Temple and Lehmann bounds for a sum of two powers in two dimensions, |m| = 1

In the continuum in two dimensions, H = −∇² + V(r) (ħ = 1, mass ½), with V(r) = √r − 15/r. Bound the lowest level E with |m| = 1, using N-term polynomials in r times r^(3/2) e^(−5r) or in r² times r^(3/2) e^(−6r²) as reduced radial functions. Errors are relative to the kinetic energy.

Bounds are rounded outwards (lower ones down, upper ones up), and Temple's parameter ρ is rounded down. Errors and the gap come from the printed numbers.

Temple's bound, E ≥ ⟨H⟩ − σ²/(ρ − ⟨H⟩) with σ² = ⟨H²⟩ − ⟨H⟩², follows from (H − E)(H − ρ) ≥ 0. It needs a ρ above ⟨H⟩ and no higher than the rest of this sector's spectrum. Interval arithmetic shows V ≥ 1.392 − 15.4/r. That Coulomb potential, a constant plus −b/r with b = 15.4, adds −b²/(2n + 3)² to that constant for n nodes. It therefore has its second level at 1.392 − (15.4/5)² ≈ −8.09, so take ρ = −8.1. For reference, node counting gives −24.3880157 < E < −24.3880156, with a kinetic energy near 25.3. The tables give the N-term Ritz upper bound, that state's variance and Temple bound, and Lehmann's lower bound. Brackets give errors from the middle of the node count's interval.

For u = r^(3/2) e^(−5r), Hu/u = √r − 25. ⟨√r⟩ = 7√10 √π/64 ≈ 0.613046, so ⟨H⟩ ≈ −24.386954. The square is 625 − 50√r + r, so ⟨H²⟩ ≈ 625.00000 − 30.65230 + 0.40000 ≈ 594.74770 and σ² ≈ 0.02417. Temple subtracts 0.02417/16.29 ≈ 0.001484.
With u normalized and ru added, the matrices of 1, H and H² are S ≈ [[1, 0.4], [0.4, 0.2]], H ≈ [[−24.387, −9.72413], [−9.72413, −3.84827]] and G ≈ [[594.748, 237.282], [237.282, 119.373]]. From the unrounded entries, Ritz's equation is λ² + 23.6589621λ − 17.7769971 ≈ 0. Lehmann's bound, the best Temple bound in the span, is the root below ρ of det(G − ρH − λ(H − ρS)), here λ² − 46.2344868λ − 1722.35789 ≈ 0.
N | Ritz | its σ² | its Temple bound | Lehmann
1 | −24.38695 (0.0042%) | 0.0242 | −24.38844 (0.0017%) | −24.38844 (0.0017%)
2 | −24.387889 (0.00050%) | 0.0171 | −24.38894 (0.0037%) | −24.38818 (0.00065%)
3 | −24.3880135 (8.5×10⁻⁶%) | 0.000583 | −24.388050 (0.00014%) | −24.3880208 (0.000020%)
At N = 3, the Ritz state's innermost 1% of probability carries 80% of σ², and its outermost 1% carries 3%. The node count's ρ = −8 would take Lehmann's bound to −24.3880205 (0.000019%).

For u = r^(3/2) e^(−6r²), Hu/u = −15/r + 48 + √r − 144r². ⟨1/r⟩ = √3 √π ≈ 3.06998, ⟨√r⟩ ≈ 0.608746 and ⟨r²⟩ = 1/6 ≈ 0.166667, so ⟨H⟩ ≈ −21.4410. The square is 225/r² − 1440/r − 30/√r + 2304 + 96√r + 4321r − 13824r² − 288r^(5/2) + 20736r⁴, so ⟨H²⟩ ≈ 2700.00 − 4420.77 − 51.32 + 2304.00 + 58.44 + 1658.17 − 2304.00 − 32.87 + 864.00 ≈ 775.65 and σ² ≈ 315.9. Temple subtracts 315.9/13.34 ≈ 23.68.
Adding r²u gives S ≈ [[1, 0.166667], [0.166667, 0.0416667]], H ≈ [[−21.441, −3.64207], [−3.64207, −0.501631]] and G ≈ [[775.652, 105.135], [105.135, 23.3488]]. From the unrounded entries, Ritz's equation is λ² + 13.0306λ − 180.665 ≈ 0. Lehmann's is λ² − 3.05922λ − 1922.04 ≈ 0.
N | Ritz | its σ² | its Temple bound | Lehmann
1 | −21.4 (12%) | 316 | −45.2 (82%) | −45.2 (82%)
2 | −21.4 (12%) | 307 | −44.5 (79%) | −42.4 (71%)
3 | −23.3 (4.3%) | 242 | −39.3 (59%) | −33.9 (38%)
4 | −23.39 (3.9%) | 246.5 | −39.6 (60%) | −33.4 (36%)
6 | −23.86 (2.1%) | 216 | −37.6 (52%) | −30.4 (24%)
8 | −24.05 (1.3%) | 193.5 | −36.2 (47%) | −28.7 (17%)
At N = 8 (70 ms), the Ritz state's innermost 1% of probability carries 76% of σ², and its outermost 1% carries 1%.

With ρ = −8.1, the tables give at best −24.3880208 ≤ E ≤ −24.3880135, a gap of 0.000029%.